Order of two Bloch levels at Γ in a rectangular lattice with plane group p2gg

A particle in the infinite continuum has H = −∇² + V, with

V = 0.4 C₁ − 0.4 C₂
C₁ = sin x sin 2y
C₂ = sin 2x sin y

The coordinates are the phases bᵢ·r of the cell's reciprocal basis, so ∇² = ∂x² + 0.5∂y², with energies in units of ħ²b₁²/2m. Reciprocal vectors G = (h, j) have integer entries, and |G|² = h² + 0.5j².

At Bloch vector k = (0, 0), sector A is even under (x, y) → (x + π, −y + π), and odd under (−x + π, y + π). Sector B is even under (−x, −y), and odd under (−x + π, y + π). Bound their lowest levels, E_A and E_B, and Δ = E_B − E_A.

Bounds are rounded outwards (lower ones down, upper ones up). Percentages, and bounds on Δ for this V, come from the printed numbers.

Term by term V ≥ −(0.4×1 + 0.4×1) = −0.8, and subdividing the cell proves V ≥ v = −0.616.

Sector A has symmetrized waves of kinetic energy 0.5, 1.5, 3, …, of which ten are needed.

function | kinetic energy t | mean square
f₁ = sin y | 0.5 | 1/2
f₂ = sin x cos y | 1.5 | 1/4
f₃ = cos x sin 2y | 3 | 1/4
f₄ = sin 2x | 4 | 1/2
f₅ = cos 2x sin y | 4.5 | 1/4
f₆ = sin 3y | 4.5 | 1/2
f₇ = sin x cos 3y | 5.5 | 1/4
f₈ = sin 2x cos 2y | 6 | 1/4
f₉ = cos 2x sin 3y | 8.5 | 1/4
f₁₀ = cos 3x sin 2y | 11 | 1/4

C₁f₁ = (1/2) f₂ − (1/2) f₇
C₂f₁ = (1/2) f₄ − (1/2) f₈
Vf₁ = 0.2 f₂ − 0.2 f₄ − 0.2 f₇ + 0.2 f₈
C₁f₂ = (1/4) f₁ − (1/4) f₅ + (1/4) f₆ − (1/4) f₉
C₂f₂ = (1/4) f₃ − (1/4) f₁₀
Vf₂ = 0.1 f₁ − 0.1 f₃ − 0.1 f₅ + 0.1 f₆ − 0.1 f₉ + 0.1 f₁₀

So f₁ has energy θ = 0.5, and squared couplings (after normalization) w₂ = 0.2²/2 = 0.02, w₄ = 0.2² = 0.04, w₇ = 0.2²/2 = 0.02 and w₈ = 0.2²/2 = 0.02. Orthogonal to f₁ and f₂, H ≥ t + v ≥ 3 − 0.616 = 2.384. So E = 0.4582 is a lower bound if the Schur complement of H − E on f₁ and f₂ is nonnegative. Each other function lowers that by at most the product of its couplings over t + v − E, which leaves 1/2 × [[a, b], [b, c]], with
a = 0.0418 − 0.04/2.9258 − 0.02/4.4258 − 0.02/4.9258 ≥ 0.01954
c = 0.5209 − 0.005/1.9258 − 0.015/3.4258 − 0.005/7.4258 − 0.005/9.9258 ≥ 0.51274
b = 0.1
As a > 0 and ac ≥ b², E_A ≥ 0.4582. From above, f₁ + u f₂ has energy (0.5 + 0.2 u + 0.75 u²)/(1 + 0.5 u²), and u = −0.2 gives E_A ≤ 0.4804.

Sector B starts at t = 0.5, 1, 1.5, …, of which eleven are needed.

function | t | mean square
g₁ = cos y | 0.5 | 1/2
g₂ = cos x | 1 | 1/2
g₃ = sin x sin y | 1.5 | 1/4
g₄ = cos x cos 2y | 3 | 1/4
g₅ = cos 2x cos y | 4.5 | 1/4
g₆ = cos 3y | 4.5 | 1/2
g₇ = sin x sin 3y | 5.5 | 1/4
g₈ = sin 2x sin 2y | 6 | 1/4
g₉ = cos 2x cos 3y | 8.5 | 1/4
g₁₀ = cos 3x | 9 | 1/2
g₁₁ = cos 3x cos 2y | 11 | 1/4

C₁g₁ = (1/2) g₃ + (1/2) g₇
C₂g₁ = (1/2) g₈
Vg₁ = 0.2 g₃ + 0.2 g₇ − 0.2 g₈
C₁g₃ = (1/4) g₁ − (1/4) g₅ − (1/4) g₆ + (1/4) g₉
C₂g₃ = (1/4) g₂ − (1/4) g₄ − (1/4) g₁₀ + (1/4) g₁₁
Vg₃ = 0.1 g₁ − 0.1 g₂ + 0.1 g₄ − 0.1 g₅ − 0.1 g₆ + 0.1 g₉ + 0.1 g₁₀ − 0.1 g₁₁

Here θ = 0.5, and w₃ = 0.2²/2 = 0.02, w₇ = 0.2²/2 = 0.02 and w₈ = 0.2²/2 = 0.02. Keeping g₁ and g₃, with E = 0.363 below 1 − 0.616:
a = 0.137 − 0.02/4.521 − 0.02/5.021 ≥ 0.1285
c = 0.5685 − 0.01/0.021 − 0.005/2.021 − 0.015/3.521 − 0.005/7.521 − 0.01/8.021 − 0.005/10.021 ≥ 0.0831
b = 0.1
As a > 0 and ac ≥ b², E_B ≥ 0.363. From above, g₁ + u g₃ has energy (0.5 + 0.2 u + 0.75 u²)/(1 + 0.5 u²), and u = −0.2 gives E_B ≤ 0.481.

So far −0.1174 ≤ Δ ≤ 0.0228, which leaves the order open. Now let P project on a sector's n functions of least kinetic energy, listed above or not. Ritz's upper bound ignores the rest. Schur's lower bound keeps the couplings to them, but lowers V to −0.616 among them. Aronszajn's lowers W = V + 0.616 ≥ 0 to WP(PWP)⁻¹PW, and also bounds the second level, which Temple's inequality needs.

sector | n | Ritz (upper) | Schur | Aronszajn | Temple | (upper − best lower)/splitting | time
A | 1 | 0.500 | 0.433 | 0.439 | 0.279 | 603% | 3 ms
A | 3 | 0.481 | 0.458 | 0.459 | 0.401 | 218% | 3 ms
A | 7 | 0.4650 | 0.4609 | 0.4610 | 0.4454 | 40% | 3 ms
A | 16 | 0.4614053 | 0.4613954 | 0.4613955 | 0.4612574 | 0.097% | 3 ms
A | 36 | 0.46139584 | 0.46139583 | 0.46139583 | 0.46139581 | 9.9×10⁻⁵% | 5 ms
B | 1 | 0.50 | 0.38 | 0.38 | no bound | 1186% | 3 ms
B | 3 | 0.4797 | 0.4704 | 0.4706 | 0.3911 | 90% | 3 ms
B | 7 | 0.4756 | 0.4710 | 0.4711 | 0.4296 | 44% | 3 ms
B | 17 | 0.4715132 | 0.4715098 | 0.4715098 | 0.4714024 | 0.034% | 3 ms
B | 38 | 0.47150995 | 0.47150994 | 0.47150994 | 0.47150993 | 9.9×10⁻⁵% | 5 ms

Hence 0.01011410 ≤ Δ ≤ 0.01011412, and A is lower. Among all the levels at this k (uncertified), E_A is band 2 and E_B is band 3.

First-order perturbation theory gives Δ = 0, missing the splitting. Second order gives 0.5 − 0.02/1 − 0.04/3.5 − 0.02/5 − 0.02/5.5 ≈ 0.460935 for A, which is provably too low, by about 4.6% of |Δ|. For B it gives 0.5 − 0.02/1 − 0.02/5 − 0.02/5.5 ≈ 0.472364, which is provably too high, by about 8.4% of |Δ|.

With λV in place of V, the two unrounded second-order sums predict Δ ≈ 0.01143 λ².

λ | predicted | certified Δ
−1 | 0.0114 | [0.0101, 0.0102]
0.25 | 0.000714 | [0.000708, 0.000709]
0.5 | 0.00286 | [0.00277, 0.00278]
1 | 0.0114 | [0.0101, 0.0102]
2 | 0.0457 | [0.0276, 0.0277]
4 | 0.183 | [0.0267, 0.0268]